The spinless Salpeter equation for a particle of mass 1 in the tanh-regularized Coulomb potential

In the continuum in three dimensions (ħ = c = 1), H = √(p² + 1) + V(r), with V = −0.4 tanh(r)/r. Bound the lowest level E for ℓ = 0, 1 and 3. Gaps are relative to the binding energy below 1.

Bounds are rounded outwards (lower ones down, upper ones up); those from the best φ have an extra margin of 10⁻⁸. Gaps and other percentages come from the printed numbers.

Two local substitutes for the root give lower bounds. One is Herbst's inequality, which in the sector ℓ is |p| ≥ C/r with C = 2Γ(ℓ/2 + 1)²/Γ(ℓ/2 + ½)². It's applied after √(p² + 1) ≥ s|p| + √(1 − s²) for any s in [0, 1]. The other uses that the square root is operator monotone: for any φ(r), 1 + p² ≥ M = 1 + φ′ + (2ℓ + 2)φ/r − φ², so H ≥ V + √M if M ≥ 0. From above, the root lies below each tangent (1 + p² + μ²)/(2μ), which gives a Schrödinger operator, and Ritz's method can take it exactly in momentum space. All bounds are proved in interval arithmetic. Brackets show the gap to the best bound on the other side.

For ℓ = 0, where the binding energy is about 0.0694 (uncertified):
- With C = 2/π and s = 0.4, V + 0.4C/r ≥ −0.07161, with its minimum at r ≈ 1.5, and the mass adds about 0.91652, so E ≥ 0.8449 (123%).
- φ = 0.375r/√(1 + r²) gives M = 1 + 1.125/√(1 + r²) − 0.140625r²/(1 + r²) − 0.375r²/(1 + r²)^(3/2) and E ≥ 0.9267 (5.6%), tightest at r ≈ 2.7 and ∞.
- φ = 0.371r/√(1 + r²) − 0.06r e^(−r) gives M = 1 + 1.113/√(1 + r²) − 0.137641r²/(1 + r²) − 0.371r²/(1 + r²)^(3/2) − 0.18e^(−r) + 0.06r e^(−r) + 0.04452r²e^(−r)/√(1 + r²) − 0.0036r²e^(−2r) and E ≥ 0.9284 (3.1%), tightest at r ≈ 1.9 and 8.9.
- The best φ solves a Klein–Gordon problem: a validated node count shows 1 + p² ≥ max(0.93039 − V, 0)², so E ≥ 0.93039 (0.27%).
- The nonrelativistic tangent μ = 1 adds 1 to the level of p²/2 + V, at most −0.066079, so E ≤ 0.93393 (5.1%).
- The tangent μ = 1.053 adds about 1.001334 to the level of p²/2.106 + V, at most −0.068726, so E ≤ 0.93261 (3.2%).
- The radial function e^(−0.35r) has ⟨V⟩ ≈ −0.125439 and ⟨p²⟩ = 0.1225, so Jensen's inequality would put its kinetic term below 1.059482. Its momentum density, ∝ p²/(p² + 0.1225)⁴, gives about 1.056342, so E ≤ 0.93091 (0.75%).
- Polynomials of 4, 6 and 8 terms times e^(−0.5r) give E ≤ 0.9306090, 0.9305836 and 0.9305788 (1.3 s).
So 0.93039 ≤ E ≤ 0.9305788, a gap of 0.27%. The last Ritz step gained 2.5% of that.

For ℓ = 1, where the binding energy is about 0.0204 (uncertified):
- With C = π/2 and s = 0.26, V + 0.26C/r ≥ 0, with its minimum at r → ∞, and the mass adds about 0.96561, so E ≥ 0.9656 (69%).
- φ = 12/(50 + r) gives M = 1 + 48/(r(50 + r)) − 156/(50 + r)² and E ≥ 0.9780 (7.9%), tightest at r ≈ 8.8.
- φ = 10.85/(50 + r) + 0.131r/√(2500 + r²) gives M = 1 + 0.655/√(2500 + r²) + 43.4/(r(50 + r)) − 0.017161r²/(2500 + r²) − 2.8427r/((50 + r)√(2500 + r²)) − 128.5725/(50 + r)² − 0.131r²/(2500 + r²)^(3/2) and E ≥ 0.979508 (0.48%), tightest at r ≈ 11.
- The best φ gives E ≥ 0.9795977 (0.040%).
- The nonrelativistic tangent μ = 1 adds 1 to the level of p²/2 + V, at most −0.01994577, so E ≤ 0.9800543 (2.2%).
- The tangent μ = 1.02 adds about 1.00019608 to the level of p²/2.04 + V, at most −0.02034104, so E ≤ 0.9798551 (1.3%).
- The radial function r e^(−0.21r) has ⟨V⟩ ≈ −0.04192947 and ⟨p²⟩ = 0.0441, so Jensen's inequality would put its kinetic term below 1.02181212. Its momentum density, ∝ p⁴/(p² + 0.0441)⁶, gives about 1.02154520, so E ≤ 0.9796158 (0.089%).
- Polynomials of 4, 6 and 8 terms times r e^(−0.3r) give E ≤ 0.979610417, 0.979605942 and 0.979605895 (1.9 s).
So 0.9795977 ≤ E ≤ 0.979605895, a gap of 0.040%. The last Ritz step gained 0.57% of that.

For ℓ = 3, where the binding energy is about 0.00502 (uncertified):
- With C = 9π/8 and s = 0.12, V + 0.12C/r ≥ 0, with its minimum at r → ∞, and the mass adds about 0.992774, so E ≥ 0.99277 (44%).
- φ = 24/(200 + r) gives M = 1 + 192/(r(200 + r)) − 600/(200 + r)² and E ≥ 0.99477 (4.2%), tightest at r ≈ 38.
- φ = 28.6/(200 + r) − 0.00332r e^(−0.05r) gives M = 1 − 0.02988e^(−0.05r) + 0.000166r e^(−0.05r) − 0.0000110224r²e^(−0.1r) + 228.8/(r(200 + r)) + 0.189904r e^(−0.05r)/(200 + r) − 846.56/(200 + r)² and E ≥ 0.994948 (0.64%), tightest at r ≈ 29 and 58.
- The best φ gives E ≥ 0.994980214 (0.00059%).
- The nonrelativistic tangent μ = 1 adds 1 to the level of p²/2 + V, at most −0.0049999990, so E ≤ 0.995000001 (0.39%).
- The tangent μ = 1.005 adds about 1.0000124378 to the level of p²/2.01 + V, at most −0.0050249990, so E ≤ 0.994987439 (0.14%).
- The radial function r³ e^(−0.1r) has ⟨V⟩ ≈ −0.0099999999 and ⟨p²⟩ = 0.01, so Jensen's inequality would put its kinetic term below 1.0049875622. Its momentum density, ∝ p⁸/(p² + 0.01)¹⁰, gives about 1.0049806051, so E ≤ 0.994980606 (0.0078%).
- Polynomials of 4, 6 and 8 terms times r³ e^(−0.1r) give E ≤ 0.9949802505, 0.9949802448 and 0.9949802437 (2.2 s).
So 0.994980214 ≤ E ≤ 0.9949802437, a gap of 0.00059%. The last Ritz step gained 3.7% of that.

The step from ℓ = 0 to ℓ = 1 is therefore between 0.04901 and 0.04922.